Critical couplings of the well e^(−r) − e^(−5r)/2, from Birman–Schwinger traces

In the continuum in three dimensions, H = −∇² − g v(r) (ħ = 1, mass ½), with v(r) = e^(−r) − e^(−5r)/2. Bound states with ℓ = 0 appear at couplings g₁ < g₂ < …. Bound the first two from the sums Tₙ = Σⱼ gⱼ⁻ⁿ, then repeat for v multiplied by e^(−r) and for v multiplied by r.

Bounds are rounded outwards (lower ones down, upper ones up). Percentages come from the printed numbers.

At zero energy the reduced radial function obeys f″ = −g v f. Starting from f(∞) = 1, it is regular when the Jost function D(g) = f(0) vanishes. In f = Σ(−g)ⁿfₙ, with f₀ = 1, each fₙ₊₁ is v fₙ integrated twice from infinity. With D = Σ(−g)ⁿdₙ:

v f₀ = e^(−r) − e^(−5r)/2
f₁ = e^(−r) − e^(−5r)/50
d₁ = 1 − 1/50 = 49/50 = 0.98
v f₁ = e^(−2r) − 13e^(−6r)/25 + e^(−10r)/100
f₂ = e^(−2r)/4 − 13e^(−6r)/900 + e^(−10r)/10000
d₂ = 1/4 − 13/900 + 1/10000 = 21209/90000 ≈ 0.2356556
v f₂ = e^(−3r)/4 − 251e^(−7r)/1800 + 659e^(−11r)/90000 − e^(−15r)/20000
f₃ = e^(−3r)/36 − 251e^(−7r)/88200 + 659e^(−11r)/10890000 − e^(−15r)/4500000
d₃ = 1/36 − 251/88200 + 659/10890000 − 1/4500000 ≈ 0.02499226
d₄ ≈ 0.001484814, d₅ ≈ 0.00005631603

Decimals are shown rounded, and later steps use unrounded values. D is the determinant Π(1 − g/gⱼ) of a positive kernel, so T₁ = d₁, T₂ = d₁T₁ − 2d₂, and so on by Newton's identities:

T₂ = 2401/2500 − 21209/45000 = 22009/45000 ≈ 0.4890889
T₃ = 1078441/2250000 − 1039241/4500000 + 222268707/2964500000 ≈ 0.3233415
T₄ ≈ 0.3168746 − 0.1152565 + 0.02449242 − 0.005939257 ≈ 0.2201713
T₅ ≈ 0.1506205

Positivity means Tₙ^(−1/n) < g₁ < Tₙ₋₁/Tₙ. By Bonferroni's inequalities, the first zero of D cut off at order n is a lower bound for odd n and an upper one for even n. A validated node count gives 1.4603015 < g₁ < 1.4603016, and brackets give each printed bound's relative error, from the middle of that interval.

n | Tₙ^(−1/n) | Tₙ₋₁/Tₙ | zero at order n
1 | 1.02 (30%) | none | 1.02 (30%)
2 | 1.429 (2.1%) | 2.01 (38%) | 1.80 (23%)
3 | 1.4569 (0.23%) | 1.513 (3.6%) | 1.446 (0.98%)
4 | 1.45985 (0.031%) | 1.4686 (0.57%) | 1.46114 (0.057%)
5 | 1.460236 (0.0045%) | 1.4618 (0.10%) | 1.460269 (0.0022%)

Four traces also define a 2×2 Ritz problem, (T₁ − gT₂)(T₃ − gT₄) = (T₂ − gT₃)², or g² − 18.38928g + 24.78492 = 0. Its roots G₁ ≈ 1.46441 and G₂ ≈ 16.925 give g₁ ≤ 1.4645, 2.0 times closer than T₃/T₄, and g₂ ≤ 16.93. Taking G₂⁻⁴ ≈ 0.0000122 out of T₄ raises that trace's bound from 1.459855 to g₁ ≥ 1.459875, which removes 4.5% of its error. Taking G₁⁻² ≈ 0.46631 out of T₂ gives g₂ ≥ 6.62, which is 16% below the node count's g₂ ≈ 7.8641.

For v multiplied by e^(−r):
v f₀ = e^(−2r) − e^(−6r)/2
f₁ = e^(−2r)/4 − e^(−6r)/72
d₁ = 1/4 − 1/72 = 17/72 ≈ 0.2361111
v f₁ = e^(−4r)/4 − 5e^(−8r)/36 + e^(−12r)/144
f₂ = e^(−4r)/64 − 5e^(−8r)/2304 + e^(−12r)/20736
d₂ = 1/64 − 5/2304 + 1/20736 = 35/2592 ≈ 0.01350309
v f₂ = e^(−6r)/64 − 23e^(−10r)/2304 + 47e^(−14r)/41472 − e^(−18r)/41472
f₃ = e^(−6r)/2304 − 23e^(−10r)/230400 + 47e^(−14r)/8128512 − e^(−18r)/13436928
d₃ = 1/2304 − 23/230400 + 47/8128512 − 1/13436928 = 699373/2057529600 ≈ 0.0003399091
d₄ ≈ 4.791615×10⁻⁶
T₂ = 289/5184 − 35/1296 = 149/5184 ≈ 0.02874228
T₃ = 2533/373248 − 595/186624 + 699373/685843200 ≈ 0.004617871
T₄ ≈ 0.0010903307 − 0.0003881095 + 0.0000802563 − 0.0000191665 ≈ 0.0007633110
Then g² − 77.28694g + 429.9150 = 0, so 6.0163 ≤ g₁ ≤ 6.034 and, from T₂, 28.0 ≤ g₂ ≤ 71.3.

For v multiplied by r:
v f₀ = r e^(−r) − r e^(−5r)/2
f₁ = (2 + r)e^(−r) − (1/125 + r/50)e^(−5r)
d₁ = 2 − 1/125 = 249/125 = 1.992
v f₁ = (2r + r²)e^(−2r) − (126r/125 + 13r²/25)e^(−6r) + (r/250 + r²/100)e^(−10r)
f₂ = (7/8 + r + r²/4)e^(−2r) − (317/27000 + 127r/3375 + 13r²/900)e^(−6r) + (7/500000 + r/12500 + r²/10000)e^(−10r)
d₂ = 7/8 − 317/27000 + 7/500000 = 11654189/13500000 ≈ 0.8632733
d₃ ≈ 0.1594358, d₄ ≈ 0.01623163
T₂ = 62001/15625 − 11654189/6750000 = 15130243/6750000 ≈ 2.241517
T₃ ≈ 4.465103 − 1.719640 + 0.4783074 ≈ 3.223770
T₄ ≈ 6.421750 − 1.935042 + 0.317596 − 0.064927 ≈ 4.739377
Then g² − 9.599742g + 6.056881 = 0, so 0.677755 ≤ g₁ ≤ 0.6790 and, from T₂, 3.71 ≤ g₂ ≤ 8.93.

In these two cases node counts give g₁ ≈ 6.0179 and 0.677854, and g₂ ≈ 33.217 and 4.3346, so g₂/g₁ goes from 5.39 to 5.52 and 6.39. Bargmann's 1/T₁ now falls short of g₁ by 30% and 26%, and T₂^(−1/2) by 2.0% and 1.5%.